Stretching zero-point energy of iodophosphine

Consider the 3 bonds of iodophosphine (SMILES PI), leaving out all other motion: 1 is P–I (2.481 Å, a = 1.33 Å⁻¹); 2 and 3 are P–H (1.418 Å, a = 1.63 Å⁻¹). With Δrᵢ a bond's extension and aᵢ its Morse parameter, let xᵢ = aᵢΔrᵢ ∈ ℝ, pᵢ = −i∂/∂xᵢ and yᵢ = 1 − exp(−xᵢ). Wilson's kinetic matrix and B3LYP/def2-TZVPP force constants, rounded and without couplings under 0.4%, give symmetric matrices g and f. In cm⁻¹, H = p·gp + y·fy, with

p·gp = 1.2p₁² + 45.9(p₂² + p₃²) − 0.23(p₁p₂ + p₁p₃),
y·fy = 23800y₁² + 31100(y₂² + y₃²).

Bound its lowest eigenvalue E. All claims are about this model, not about experiment.

Bounds, including any figure marked "at least", are rounded outwards (lower ones down, upper ones up); within lower bounds, ε and d·η/2 are rounded up, and the bonds' energies down, while the full N is shrunk slightly. The percentages below come from the printed numbers.

Uncoupled, each bond would be a Morse oscillator with energy √(gᵢᵢfᵢᵢ) − gᵢᵢ/4, in all 168.69704 + 2·1183.30113 = 2535.29930. Since |2gᵢⱼpᵢpⱼ| ≤ ε(gᵢᵢpᵢ² + gⱼⱼpⱼ²) for ε = |gᵢⱼ|/√(gᵢᵢgⱼⱼ), and likewise for f, paying for the cross terms leaves the shares (0.968, 0.984, 0.984) of the gᵢᵢ and (1, 1, 1) of the fᵢᵢ. So E ≥ 165.98 + 2·1173.88 = 2513.74, and with one quantum in bond 1 the next level is at least 2843.95.

Completing a square with any vector field F(x) gives p·gp ≥ div F − F·g⁻¹F. Take F = N(y − η) for a matrix N with diagonal d, so that div F = Σdᵢ(1 − yᵢ), and put η = f⁻¹d/2. What remains is a quadratic form, and

E ≥ tr N − d·η/2 whenever f − Nᵀg⁻¹N ⪰ 0.

For N = diag(162, 1191.2, 1191.2) that matrix has the pivots 1920, 93.8, 3.44, and E ≥ 2544.4 − 23.09. The choice N = √(gf) makes the matrix vanish. Its trace is half the sum of the harmonic frequencies 337.9, 2389.6, 2389.6, which before their rounding is at least 2558.513747. It has d = (168.97, 1194.77, 1194.77) and η = (0.00355, 0.0192, 0.0192), whose unrounded values give d·η/2 ≤ 23.249805. A rounded version that passes the test exactly is N = [168.96, −2.62, −2.62; −2.01, 1194.76, 0; −2.01, 0, 1194.76], which gives 2535.230.

From above, take the product of exp(−bᵢ(1 − mᵢ)xᵢ + bᵢyᵢ), with b = (140.8, 26.03, 26.03) and means ⟨y⟩ = m = (0.00355, 0.0192, 0.0192). Its energy is 1256.0174 (kinetic) + 1256.0526 (variances) + 23.2293 (m·fm). Ritz's method multiplies it by polynomials in y. Each distance below is to the best opposite bound, 2535.263996 or 2535.263997, relative to the anharmonic correction 23.249805.

method | bound | distance | time
N diagonal | ≥ 2521.31 | 60% | 20 ms
N full (9 entries) | ≥ 2535.263942 | 0.00024% | 6 ms
degree 0 (1 function) | ≤ 2535.300 | 0.15% | 20 ms
degree 2 (10 functions) | ≤ 2535.26456 | 0.0024% | 10 ms
degree 4 (35 functions) | ≤ 2535.263998 | 8.6×10⁻⁶% | 20 ms
degree 6 (84 functions) | ≤ 2535.263997 | 4.3×10⁻⁶% | 20 ms

Temple's inequality, with the variance 8.053×10⁻⁵ at degree 6 and the next level's bound 2843.95, gives E ≥ 2535.263996. That beats the full N. So 2535.263996 ≤ E ≤ 2535.263997 for iodophosphine, and the uncoupled value is too high by at least 0.035.

Forcing some entries of N to zero, and maximizing its trace again, shows what the 2 kinds of pair with the largest |NᵢⱼNⱼᵢ| are worth; the loss is the fall in the lower bound. Couplings are relative to the geometric mean of the diagonal, and the correlation of the y's is the Ritz state's.

pairs | bonds | in g | in f | correlation | loss
(1,2) (1,3) | P–I, P–H | −0.015 | 0 | −0.005 | 9.8
(2,3) | P–H, P–H | 0 | 0 | −2×10⁻⁶ | <0.3

For other masses, recalculate the full N, and the Ritz value at degree 6 with b and m adapted to the new g. A deuteron on bond 2 makes g₂₂ = 23.7 and 2204.5506 ≤ E ≤ 2204.5508.

Gaps and ratios use the printed bounds unless stated. Intermediate decimals and uncertified values are each rounded from full precision. The final lower bound is from Temple's inequality. The rounded N that is printed proves less.